Exact dimer ground states of a spin-½ chain with two dimers per cell

Each cell n ∈ ℤ has spins aₙ, bₙ, cₙ and dₙ of length ½ (ħ = 1), in that order. With Tₙ = aₙ + bₙ and Uₙ = cₙ + dₙ,

H = D + λV, D = Σₙ [0.5 Tₙ² + 0.5 Uₙ²], V = Σₙ [cₙ·Tₙ₊₁ − dₙ·Tₙ₊₁ + dₙ·Tₙ].

Singlets on these dimers have energy 0. Bracket the range −λ₋ ≤ λ ≤ λ₊ in which no state is lower.

Bounds are rounded outwards (lower ones down, upper ones up), but values after ≈ are rounded to the nearest. Percentages come from the printed bounds.

If C is a spin, or a sum of spins, outside a dimer of total spin T, and has length at most ℓ, then −r T²/2 ≤ C·T ≤ ℓ T²/2, with r = 1 for ℓ = ½ and ℓ + 1 otherwise, the triplet being the worst case. H ≥ 0 as long as each dimer's term in D pays for its terms in λV.

For λ > 0, the terms of V, grouped by dimer, obey (cₙ₋₁ + dₙ)·Tₙ − dₙ₋₁·Tₙ ≥ −(2 + 1/2) Tₙ²/2, so λ₊ ≥ 2/5. H is also the sum of the translates of

0.5 T₂² + 0.25 U₁² + 0.25 U₂² + λ[c₁·T₂ − d₁·T₂ + d₂·T₂],

which on c₁…d₂ first turns negative at |λ| = 0.7409 for total spin 0, 0.63999 for 1 and 1.3264 for 2 (and no sooner for any other), so λ₊ ≥ 0.639.

Any state with ⟨λV⟩ < 0 wins once |λ| > ⟨D⟩/|⟨V⟩|. Trial states that gained little or nothing are left out. As a product state that repeats every two cells, couple d₁ + a₂ (spin 1) with c₁ to total spin ½, pointing down, so that, for example, ⟨c₁·d₁⟩ = −1/2, ⟨dᶻ₁⟩ = −1/3 and ⟨cᶻ₁⟩ = 1/6; likewise d₂ + a₃ with c₂, pointing up; point b₁ up and b₂ down. Per cell this has ⟨D⟩ = 7/6 and ⟨V⟩ = −23/18, so λ₊ ≤ 21/23 ≈ 0.9130. The best state of a finite run, with singlets elsewhere, gives λ₊ ≤ 0.7863 on c₁…d₂ (total spin 1), 0.7757 on c₁…b₃ (0) and 0.7116 on c₁…d₃ (0). Matrix-product states of bond dimension χ give λ₊ ≤ 1.4040/2.0310 ≤ 0.6913 (χ = 4), 1.3753/2.0354 ≤ 0.6757 (χ = 8) and 1.3692/2.0307 ≤ 0.6743 (χ = 16). The shares printed above for c₁…d₂ are rounded, so its optimized bound below is higher. Sharing each term among its copies in a cluster, equally or optimally, gives these lower bounds on λ₊:

best cluster tried of each length | equal shares | optimized | short of 0.6743 by | time
c₁…d₂ | 0.6399 | 0.640 | 5.1% | 0.03 s
b₁…d₂ | 0.6399 | 0.640 | 5.1% | 0.03 s
b₁…a₃ | 0.6399 | 0.640 | 5.1% | 0.03 s
d₁…d₃ | 0.551 | 0.650 | 3.6% | 0.08 s
a₁…b₃ | 0.577 | 0.663 | 1.7% | 0.2 s
d₁…b₄ | 0.638 | 0.6648 | 1.4% | 0.7 s
c₁…b₄ | 0.599 | 0.6677 | 0.98% | 3 s

So 0.6677 ≤ λ₊ ≤ 0.6743. The lower bound comes from the row c₁…b₄, and the upper from the state with χ = 16, by separate certificates that are not printed.

For λ < 0, the terms of −V, grouped by dimer, obey dₙ₋₁·Tₙ − (cₙ₋₁ + dₙ)·Tₙ ≥ −(1 + 1) Tₙ²/2, so λ₋ ≥ 1/2. H is also the sum of the translates of

0.5 T₂² + (5/12) U₁² + (1/12) U₂² + λ[c₁·T₂ − d₁·T₂ + d₂·T₂],

which on c₁…d₂ first turns negative at |λ| = 1.7216 for total spin 0, 0.7430 for 1, 0.8089 for 2 and 4.0000 for 3, so λ₋ ≥ 0.743.

As a product state that repeats every two cells, couple c₁ + a₂ (spin 1) with d₁ to total spin ½, pointing down, so that, for example, ⟨c₁·d₁⟩ = −1/2, ⟨cᶻ₁⟩ = −1/3 and ⟨dᶻ₁⟩ = 1/6; likewise c₂ + a₃ with d₂, pointing up; point b₁ up and b₂ down. Per cell this has ⟨D⟩ = 7/6 and ⟨V⟩ = 41/36, so λ₋ ≤ 42/41 ≈ 1.0244. Finite runs give λ₋ ≤ 1 on c₁…b₂ (total spin 1), 0.8535 on c₁…d₂ (1) and 0.7997 on c₁…d₃ (0). Matrix-product states give λ₋ ≤ 1.3294/1.6734 ≤ 0.7945 (χ = 4), 1.3028/1.6593 ≤ 0.7852 (χ = 8) and 1.3011/1.6625 ≤ 0.7827 (χ = 16). Clusters give these lower bounds on λ₋:

best cluster tried of each length | equal shares | optimized | short of 0.7827 by | time
c₁…d₂ | 0.719 | 0.743 | 5.1% | 0.03 s
b₁…d₂ | 0.719 | 0.743 | 5.1% | 0.03 s
b₁…a₃ | 0.719 | 0.743 | 5.1% | 0.04 s
d₁…d₃ | 0.653 | 0.753 | 3.8% | 0.07 s
a₁…b₃ | 0.633 | 0.767 | 2.0% | 0.2 s
d₁…b₄ | 0.707 | 0.767 | 2.0% | 0.7 s
c₁…b₄ | 0.710 | 0.7729 | 1.3% | 3 s

So 0.7729 ≤ λ₋ ≤ 0.7827. The lower bound comes from the row c₁…b₄, and the upper from the state with χ = 16, by separate certificates that are not printed.